Sums of squares for the domain-wall-conserving Ising chain

Each site n ∈ ℤ has a spin ½, with Pauli matrices Xₙ, Yₙ, Zₙ, and

H = Σₙ [−Zₙ + XₙZₙ₊₁Xₙ₊₂ + XₙXₙ₊₁ − 0.5 Xₙ].

Bound the ground-state energy per site, e, by writing H as a constant plus squares.

Bounds are rounded outwards (lower ones down, upper ones up), but values after ≈ are rounded to the nearest. Gaps come from the printed numbers.

Term by term, e ≥ −3.5. Anticommuting terms do better: (−Z₁ + X₁Z₂X₃ + X₁X₂)² = 3, which leaves −0.5X₁, so e ≥ −√3 − 0.5 ≥ −2.233.

A square A†A has a nonnegative mean, and a Pauli string's lies in [−1, 1]. Write ≃ for equality once summed over translates.
A = 11 − X₁ − 6Z₁ − X₂ + 6X₁X₂ + 6X₁Z₂X₃ has A†A = 231 − 34X₁ − 132Z₁ − 34X₂ + 134X₁X₂ + 12Z₁X₂ − 12Z₂X₃ + 132X₁Z₂X₃ ≃ 231 − 68X₁ − 132Z₁ + 134X₁X₂ + 132X₁Z₂X₃.
The summand of H is then ≃ (1/134) A†A − 231/134 + (1/134) X₁ − (1/67) Z₁ + (1/67) X₁Z₂X₃, so e ≥ −231/134 − 1/134 − 1/67 − 1/67 = −118/67 ≈ −1.7612.

A better choice:
B = 11 − 3Z₂ + 11iX₁Y₂ − 11Y₁Y₂ − 3X₂X₃ + 11X₂Z₃X₄ has B†B = 502 − 242Z₁ − 66Z₂ − 66X₁X₂ − 242Y₁Y₂ − 66X₂X₃ + 66X₁Z₂X₃ + 242X₂Z₃X₄ − 242X₁Z₂Z₃X₄ ≃ 502 − 308Z₁ − 132X₁X₂ − 242Y₁Y₂ + 308X₁Z₂X₃ − 242X₁Z₂Z₃X₄.
C = 11 − 2X₂ − 6Z₂ − 2X₃ − 6iX₁Y₂ + 11X₂X₃ + 6iX₂Y₃ + 6X₂Z₃X₄ has C†C = 394 − 88X₂ − 132Z₂ − 88X₃ − 132Z₃ + 72X₁X₂ − 24X₁Z₂ + 250X₂X₃ + 24X₂Z₃ + 72Y₂Y₃ + 24Z₂X₃ + 72X₃X₄ − 24Z₃X₄ + 132X₁Z₂X₃ + 132X₂Z₃X₄ + 72X₁Z₂Z₃X₄ ≃ 394 − 176X₁ − 264Z₁ + 394X₁X₂ + 72Y₁Y₂ + 264X₁Z₂X₃ + 72X₁Z₂Z₃X₄.
The summand of H is then ≃ 0.00083 B†B + 0.00282 C†C − 1.52774 − 0.00368 X₁ + 0.00012 Z₁ − 0.00152 X₁X₂ − 0.00218 Y₁Y₂ − 0.00012 X₁Z₂X₃ − 0.00218 X₁Z₂Z₃X₄, so e ≥ −1.53754, after subtracting the sizes of the leftover strings.

Matrix-product states of bond dimension χ give e ≤ −1.427 (χ = 2), −1.445 (χ = 4) and −1.448 (χ = 8 to 32). From its unrounded means, the best has ⟨B†B⟩ = 74 and ⟨C†C⟩ = 6.6. With their weights these contribute 0.061 + 0.019 = 0.080 to its excess of about 0.090 over −1.53754, and the leftover strings the rest. The best product state found has −1.209, which puts the correlation energy at about 0.239. Gaps to −1.448 below are fractions of that.

A semidefinite program finds the best squares built from all strings, of limited length, in a window of sites, with leftover terms of H bounded by their size:

most factors | most sites spanned | window | strings | e ≥ | gap | time
1 | 1 | 4 | 13 | −2.362 | 382% | 0.02 s
1 | 1 | 12 | 37 | −2.342 | 374% | 0.04 s
2 | 2 | 4 | 40 | −1.525 | 32% | 0.04 s
2 | 2 | 10 | 112 | −1.492 | 18% | 0.4 s
2 | 3 | 6 | 100 | −1.501 | 22% | 0.3 s
3 | 3 | 4 | 112 | −1.522 | 31% | 0.2 s
3 | 3 | 6 | 208 | −1.50001 | 22% | 2 s
2 | 3 | 10 | 184 | −1.476 | 12% | 3 s

So −1.476 ≤ e ≤ −1.448. The lower bound comes from the row (2, 3, 10), by a separate certificate that is not printed. The row (2, 2, 10) falls from −1.492 to −1.506 when the squares may not use Xₙ anywhere, −1.505 without XₙXₙ₊₁, −1.503 without YₙXₙ₊₁, −1.503 without XₙYₙ₊₁, −1.502 without the identity, −1.496 without Yₙ, −1.495 without XₙZₙ₊₁ and −1.495 without ZₙXₙ₊₁. Other strings, which it uses no more than these, were not tested.

uncertified mean | best row's optimum | trial state
Zₙ | 0.587 | 0.553
XₙZₙ₊₁Xₙ₊₂ | −0.544 | −0.546
XₙXₙ₊₁ | −0.318 | −0.323
Xₙ | 0.052 | 0.052
YₙYₙ₊₁ | 0.326 | 0.277
XₙZₙ₊₁Zₙ₊₂Xₙ₊₃ | 0.283 | 0.270